Bose–Bose mixture on the diamond lattice at filling 1/2 + 1/4

Each site of the infinite diamond lattice holds any number of bosons a and b, with n = n_a + n_b. A site has 4 neighbours.
H = −Σ_⟨ij⟩ K_ij + Σ u_i, with K_ij = a_i†a_j + b_i†b_j + h.c. and u = 6n_a(n_a − 1) + 6n_b(n_b − 1) + 18n_a n_b.
Bound e, the lowest energy per site at mean density ⟨n_a⟩ = 1/2 and ⟨n_b⟩ = 1/4.

Bounds and percentage ranges are rounded outwards (lower ends down, upper ends up). Gaps and other percentages come from the printed numbers.

Anderson's bound writes H as a sum of overlapping cluster Hamiltonians h, each at least its lowest level. Single bonds need no chemical potential here. Each h conserves N = Σ n, so small N can be diagonalized (levels at or near the minimum are rounded down, to certified floors). For the tail of large N, h is bounded by a sum of one-site floors, since ±K_ij ≤ n_i + n_j, and minimizing over the composition gives u ≥ 6n² − 6n.
A bond has h = −K₁₂ + ¼(u₁ + u₂). On |a, b⟩, |ab, 0⟩ (symmetrized) it is [0, −2; −2, 9/2]. For N = 0…2 the lowest levels, with their (N_a, N_b), are 0, −1.0001 (1, 0), −1.0001 (2, 0). For whole n the floor is 1.5n² − 2.5n ≥ 2n − 3 on each end, so h ≥ 2N − 6, which is at least 0 from N = 3 on. So e ≥ 2 × (−1.0001) ≥ −2.001.

For the star of bonds around a site, let h be 0.56u − 0.32n at the centre, plus the mean of 0.44u + 0.16n − 2K over its 4 neighbours. For N = 0…7 the lowest levels, with their (N_a, N_b), are 0, −1.156 (1, 0), −1.6 (2, 0), −1.8098 (3, 0), −1.8105 (4, 0), −1.547 (5, 0), −0.823 (6, 0), 0.201 (7, 0). For whole n the floor is 3.36n² − 5.68n ≥ n − 3.32 on the centre and 0.66n² − 1.12n ≥ n − 1.6 on each of 4 tips, so h ≥ N − 9.72, which is at least −1.72 from N = 8 on. The stars add up to H with u replaced by u − 0.16n, so e ≥ 0.12 − 1.8105 ≥ −1.691.

Trial states bound e from above. The best Gutzwiller product of one-site states that was found without phase separation has probabilities P(0), P(1), … ≈ 0.296, 0.659, 0.045, <0.001, … with |⟨a⟩| = 0.57 and |⟨b⟩| = 0.39. From its unrounded amplitudes, on-site energy 0.6354 and hopping −1.9005 give e ≤ −1.265. Products of clusters of 2 sites, holding 1/4 of the bonds, give −1.292. Those of 3 sites, holding 1/3 of the bonds, give −1.302. Separating the species, each at density 3/4, in a cluster product, gives 2/3 × (−1.414) + 1/3 × (−1.414), or e ≤ −1.414.

In the table, a cluster's bonds first have equal weights within a class, each with its share of its ends. Then each u, n_a, n_b and bond gets its own weight. The chemical potential is optimized for every entry. Sectors up to the listed N are certified one by one, on symmetric states, which hold the lowest level by Perron–Frobenius. Gaps from the reweighted bounds to −1.414 are relative to T = 2.11, the size of the hopping energy in the phase-separated state.
clusters | sites | N ≤ | states in the largest sector | e ≥ (equal) | e ≥ (reweighted) | gap | seconds
bonds | 2 | 18 | 50 | −2.001 | −2.001 | 28% | 0.9
pairs of adjacent bonds | 3 | 6 | 52 | −1.871 | −1.868 | 22% | 0.4
stars | 5 | 8 | 347 | −1.700 | −1.691 | 13% | 1
hexagons | 6 | 10 | 5392 | −1.709 | −1.709 | 14% | 3

Once averaged over the lattice's symmetries, a state has the same ⟨n⟩, ⟨u⟩ and ⟨K⟩ throughout each class, and reweighting exploits that. The optimum of the equally weighted stars has these uncertified averages:
part | averages | its best share of the class's u or K
α: 1 site of degree 4 | ⟨n⟩ = 0.71, ⟨u⟩ = 0.599 | 0.56
β: 4 sites of degree 1 | ⟨n⟩ = 0.79, ⟨u⟩ = 0.583 | 0.44
4 bonds α–β | ⟨K⟩ = 1.15 | 1.00
After reweighting, ⟨u⟩ = 0.600 on sites and ⟨K⟩ = 1.15 on bonds. Leaving the weights of n or of u unoptimized gives −1.700 or −1.694. With all weights free, also making equivalent sites agree on every P(n) up to n = 4 adds nothing visible. At the reweighted optimum (−1.691) the 5-site cluster has N = 3 and 4 with weights 0.25 and 0.75. Thus −1.691 ≤ e ≤ −1.414, and the Gutzwiller bound is too high by 7.0% to 21% of T.

With the hopping scaled by s, using reweighted stars:
s | e ≥ | Gutzwiller e ≤
1/4 | −0.288 | −0.210
1/2 | −0.675 | −0.479
3/4 | −1.147 | −0.829
5/4 | −2.287 | −1.772
3/2 | −2.919 | −2.331
2 | −4.251 | −3.549
As e is concave in s, the true hopping energy at s = 1 is at least (−4.251 + 1.414)/1 = −2.837 and at most (−1.414 + 0.288)/0.75 < −1.501.